Spin conditions in density-matrix bounds: nitryl fluoride (NO₂F) with N–O at 1.4 Å, (8e, 7o)

The model geometry is planar C2v, with these bond lengths in Å: N–F 1.43; each N–O 1.17. Angle: O1–N–O2 135°. From there N–O1 and N–O2 are set to 1.4 Å, the pieces moving rigidly. H is the Coulomb Hamiltonian of 8 electrons in the 7 natural orbitals of a CASSCF/cc-pVDZ solution, averaged equally over ³B₂ and ¹A₁, with 12 inner orbitals (7 a₁, 1 b₁, 4 b₂) kept full. This finite model is defined by its integrals in double precision, and its lower bounds say nothing about the continuum.

Orbitals (C2v labels; main atomic weights):
1 (a₁): σ(N–O); O 2p 44%, N 2s 38%
2 (b₁): π(N–O); N 2p 60%, O 2p 39%
3 (b₂): σ(N–O); O 2p 60%, N 2p 38%
4 (a₂): nonbonding π; O 2p 100%
5 (b₁): π*(N–O); O 2p 61%, N 2p 38%
6 (a₁): σ*(N–O); O 2p 55%, N 2s 31%
7 (b₂): σ*(N–O); N 2p 48%, O 2p 38%

The determinant Φ with occupations |2221100⟩ and unpaired spins up lies at −303.2937 hartree. E is H's lowest triplet eigenvalue, in millihartree (mEh) from there, and −E will be called the correlation energy. How much does each way of imposing the spin tighten the lower bound, and can the bounds order the triplet and the singlet of this H?

Energy bounds are rounded outwards (lower ones down, upper ones up). The gaps and percentages that follow come from the printed numbers.

⟨H⟩ is linear in the one- and two-electron density matrices (the moments), so its minimum under conditions that every state obeys is a lower bound, here certified in interval arithmetic. The minimizing moments are called the optimum. With annihilators a, occupations n = a†a and their total N, ⟨B†B⟩ ≥ 0 for any linear combination B of monomials aa (D), a†a† (Q) or a†a (G). For aaa (T1) or a†aa (T2), the three-electron terms cancel in ⟨B†B + BB†⟩ ≥ 0. T2′ is ⟨B†B + CC†⟩ ≥ 0, where C is of type a†aa and B adds single annihilators to it.

Full CI (150 ³B₂ functions) gives a state Ψ with the leading weights |2221100⟩ 0.929, |2112110⟩ 0.014, |1211111⟩ 0.012, |1121210⟩ 0.0085, |2201120⟩ 0.0073, |2111201⟩ 0.0067 and occupations 1.963, 1.964, 1.935, 1.017, 1.015, 0.069, 0.037. Ψ proves E ≤ −107.764 and is numerically exact, so a lower bound's gap to that is its own slack. The lowest singlet (¹A₁, led by |2222000⟩ 0.835, |2220200⟩ 0.071) is at most −188.921, the lowest quintet (⁵A₂, led by |2121110⟩ 0.963, |2111111⟩ 0.019) is at most 192.1 and the lowest septet (⁷A₂, led by |2111111⟩ 0.998, |1111121⟩ 0.0019) is at most 755.4.

With only ⟨X(N − 8)⟩ = 0, for X = 1 or a†a, every spin is admitted, so the singlet caps the bound at −188.921. ⟨X(S_z − 1)⟩ = 0 admits every S ≥ 1. ⟨S²⟩ = 2 on spin-averaged moments admits mixtures, such as 2/3 singlet and 1/3 quintet (2/3×0 + 1/3×6 = 2). Those trial states give 2/3×(−188.921) + 1/3×192.1 ≈ −61.9, which is above E, so this mixture does no harm. One can also fix ⟨S²⟩ together with any S_z of the triplet. In the top component, S_z = 1, which is Ψ's and has 5 ↑ and 3 ↓ electrons, ⟨S₋S₊⟩ = 2 − 1×2 = 0, so ⟨XS₊⟩ = 0 as well.

Lower bounds on E, with gaps over the correlation energy:
imposed | moments | DQG | DQG+T1 | DQG+T1+T2′ | seconds | ⟨S²⟩ at DQG
no spin | 197 | −213.3 (98%) | −200.3 (86%) | −191.7 (78%) | 0.05/0.09/0.5 | 0.03
S², averaged | 197 | −142.1 (32%) | −119.74 (11%) | −111.69 (3.6%) | 0.04/0.09/0.4 | 2.00
S_z = 1 alone | 483 | −118.66 (10%) | −111.39 (3.4%) | −108.317 (0.51%) | 0.1/0.3/2.2 | 2.02
S², S_z = 0 | 483 | −142.0 (32%) | −118.79 (10%) | −111.29 (3.3%) | 0.2/0.3/1.9 | 2.00
S², S_z = 1, S₊ | 483 | −118.27 (9.7%) | −111.28 (3.3%) | −108.301 (0.50%) | 0.1/0.3/2.2 | 2.00

The top component closes 69% of the averaged DQG gap. In a true triplet, the projection theorem gives that component's n↑, n↓ = n/2 ± 1/2 ⟨s·S⟩ for an orbital with occupation n and spin s. At the DQG optima (uncertified):
orbital | n↑, n↓ in Ψ | top component | averaged n | averaged ⟨s·S⟩ | implied n↑, n↓
1 | 0.981, 0.982 | 0.980, 0.977 | 1.950 | 0.024 | 0.987, 0.963
2 | 0.997, 0.967 | 0.995, 0.956 | 1.930 | 0.027 | 0.979, 0.952
3 | 0.967, 0.968 | 0.965, 0.965 | 1.909 | 0.015 | 0.962, 0.947
4 | 0.999, 0.018 | 0.995, 0.030 | 1.134 | 0.894 | 1.014, 0.120
5 | 0.997, 0.018 | 0.987, 0.020 | 0.872 | 0.909 | 0.891, −0.019
6 | 0.038, 0.030 | 0.052, 0.033 | 0.141 | 0.106 | 0.124, 0.018
7 | 0.020, 0.017 | 0.027, 0.020 | 0.063 | 0.026 | 0.045, 0.019
No triplet has n₄↑ = 1.014 or n₅↓ = −0.019.

With S_z = 1 alone, the DQG optimum breaks ⟨XS₊⟩ = 0 for X = a†₅↓a₅↑.
term of XS₊ | Ψ | that optimum
a†₁↑a†₅↓a₅↑a₁↓ | 0.001 | 0.003
a†₂↑a†₅↓a₅↑a₂↓ | 0.000 | 0.001
a†₃↑a†₅↓a₅↑a₃↓ | 0.000 | −0.002
a†₄↑a†₅↓a₅↑a₄↓ | 0.000 | 0.001
n₅↓ − n₅↑n₅↓ | 0.001 | 0.007
a†₅↓a†₆↑a₆↓a₅↑ | −0.001 | 0.000
a†₅↓a†₇↑a₇↓a₅↑ | 0.000 | 0.001
sum | 0.001 (0 before rounding) | 0.011

Even in the top component, the DQG optimum violates T1, for example on orbitals 2 [π(N–O)], 4 [nonbonding π] and 5 [π*(N–O)]. For B = a₅↑a₄↓a₂↓ (braces are anticommutators), {B†, B} = n₂↓n₄↓n₅↑ + (1−n₂↓)(1−n₄↓)(1−n₅↑) = 1 − n₂↓ − n₄↓ − n₅↑ + n₂↓n₄↓ + n₂↓n₅↑ + n₄↓n₅↑ has the mean 0.001 in Ψ, but −0.005 in that optimum. Alone, this inequality gives E ≥ −118.08, closing 1.8% of the gap.

There too, the DQG optimum violates T2, for example on orbitals 3 [σ(N–O)] and 6, 7 [σ*(N–O)]. Take B₁ = a†₃↓a₇↑a₆↑ and B₂ = a†₆↓a₇↑a₃↑.
rounded mean of | Ψ | DQG
{B₁†, B₁} = (1−n₃↓)n₆↑n₇↑ + n₃↓(1−n₆↑)(1−n₇↑) = n₃↓ − n₃↓n₆↑ − n₃↓n₇↑ + n₆↑n₇↑ | 0.934 | 0.932
{B₂†, B₂} = n₃↑(1−n₆↓)n₇↑ + (1−n₃↑)n₆↓(1−n₇↑) | 0.010 | 0.003
{B₁†, B₂} = −[n₇↑ + (1−n₇↑)]a†₆↑a†₆↓a₃↓a₃↑ = −a†₆↑a†₆↓a₃↓a₃↑ | 0.083 | 0.081
In the last column the cross term's size exceeds the Cauchy–Schwarz limit √(0.932×0.003) = 0.053. For B = B₁ − 8B₂, ⟨B†B + BB†⟩ = 0.932 + 64×0.003 − 16×0.081 = −0.172, against 0.246 in Ψ. Alone, this 2×2 block gives E ≥ −118.12, closing 1.4% of the gap.

With averaged moments, the DQG optimum violates T1, for example on orbitals 2 [π(N–O)] and 5 [π*(N–O)]. For B = a₅↓a₅↑a₂↑, {B†, B} = n₂↑n₅↑n₅↓ + (1−n₂↑)(1−n₅↑)(1−n₅↓) = 1 − n₂↑ − n₅↑ − n₅↓ + n₂↑n₅↑ + n₂↑n₅↓ + n₅↑n₅↓ has the mean 0.009 in the averaged Ψ, but −0.011 in that optimum.

The singlet is bounded with averaged moments and ⟨S²⟩ = 0. With the top component's bounds and the two trial energies, that encloses its height above the triplet.
conditions | singlet ≥ | at least | at most
DQG | −212.6 | −212.6 − (−107.764) = −104.836 | −188.921 − (−118.27) = −70.651
DQG+T1 | −199.78 | −199.78 − (−107.764) = −92.016 | −188.921 − (−111.28) = −77.641
DQG+T1+T2′ | −191.64 | −191.64 − (−107.764) = −83.876 | −188.921 − (−108.301) = −80.620
DQG proves that the singlet is the lower of the two in these orbitals, and the last rung pins the splitting to a width of 3.256, or 4.0% of the trial energies' difference.